A strict-correlation bound on the ground state of two electrons hopping on 5 sites in a row

A finite lattice model has two spin-polarized electrons, at most one per site. The sites are at A 0, B 1, C 2, D 3, E 4. The Coulomb pair energy 60/r is rounded to w = 60, 30, 20, 15 at distances r = 1, 2, 3, 4. With n_i counting the particles on site i, the Hamiltonian is Ĥ = T + W, where W is the total repulsion and T hops with amplitude −t = −3 along the bonds AB, BC, CD, DE. E₀ is its lowest eigenvalue.

Bounds are rounded outwards (lower ones down, upper ones up). Gaps come from the printed numbers.

The pair energies are
   B  C  D  E
A 60 30 20 15
B    60 30 20
C       60 30
D          60

Upper bounds. Without hopping, the best configuration (list of occupied sites) is AE, with repulsion 15, so E₀ ≤ 15. A trial vector from diagonalizing 10 states gives E₀ ≤ 12.140, with ⟨n⟩ = A 0.82, B 0.17, C 0.01, D 0.17, E 0.82 (rounding makes them total 1.99). Gaps are relative to the 2.860 that hopping gains.

Lower bounds. For any potential u, Ĥ = (T + Σ u_i n_i) + (W − Σ u_i n_i). The first part describes free fermions, and is at least the sum of its lowest filled levels, which are rounded down here. The second is classical, and is at least its minimum over the 10 configurations.
1. Take u = 0. The filled levels sum to −5.197 − 3.000 = −8.197. The classical minimum is 15, at AE. So E₀ ≥ 6.803 (gap 187%).
2. Take the mean field of the trial occupations, Σ_{j≠i} w_ij ⟨n_j⟩, rounded and shifted: u = (0, 45, 44, 45, 0). The filled levels sum to −0.201 − 0.200 = −0.401. The classical minimum is 30 − 90 = −60, at BD. So E₀ ≥ −60.401 (gap 2536%).
3. Maximize over u, which is Kohn–Sham theory with the strictly correlated functional, and round: u = (0, 5, 15, 5, 0). The filled levels sum to −1.625 − 1.406 = −3.031. The classical minimum is 30 − 15 = 15, at AC (tied with AD, AE, BE and CE). So E₀ ≥ 11.969 (gap 6.0%).

Before u is rounded, mixtures of the free ground states and of the classical minima share one density, A 0.79, B 0.20, C 0.01, D 0.20, E 0.79 (uncertified; rounding makes them total 1.99). The determinant of the filled levels is itself a trial state, with energy at most 12.4. The gap of 0.171 has two sources: the trial vector lies 0.070 above step 3's sum of levels and 0.101 above its classical minimum. Six of the vector's likeliest configurations are
configuration | repulsion W | Σu | W − Σu above its minimum | probability
AE | 15 | 0 | 0 | 0.668
AD | 20 | 5 | 0 | 0.152
BE | 20 | 5 | 0 | 0.152
BD | 30 | 10 | 5 | 0.018
AC | 30 | 15 | 0 | 0.0047
CE | 30 | 15 | 0 | 0.0047

Changing the hopping, with u optimized anew and each gap relative to that hopping's gain:
t | E₀ ≥, with u = 0 | E₀ ≥, best u | E₀ ≤ | gap
1 | 12.2 | 14.61001 | 14.61461 | 1.2%
3 | 6.8 | 11.969 | 12.140 | 6.0%
10 | −12.4 | −4.19 | −2.48 | 9.8%
30 | −67.0 | −56.65 | −53.59 | 4.5%
100 | −258.3 | −246.94 | −242.88 | 1.6%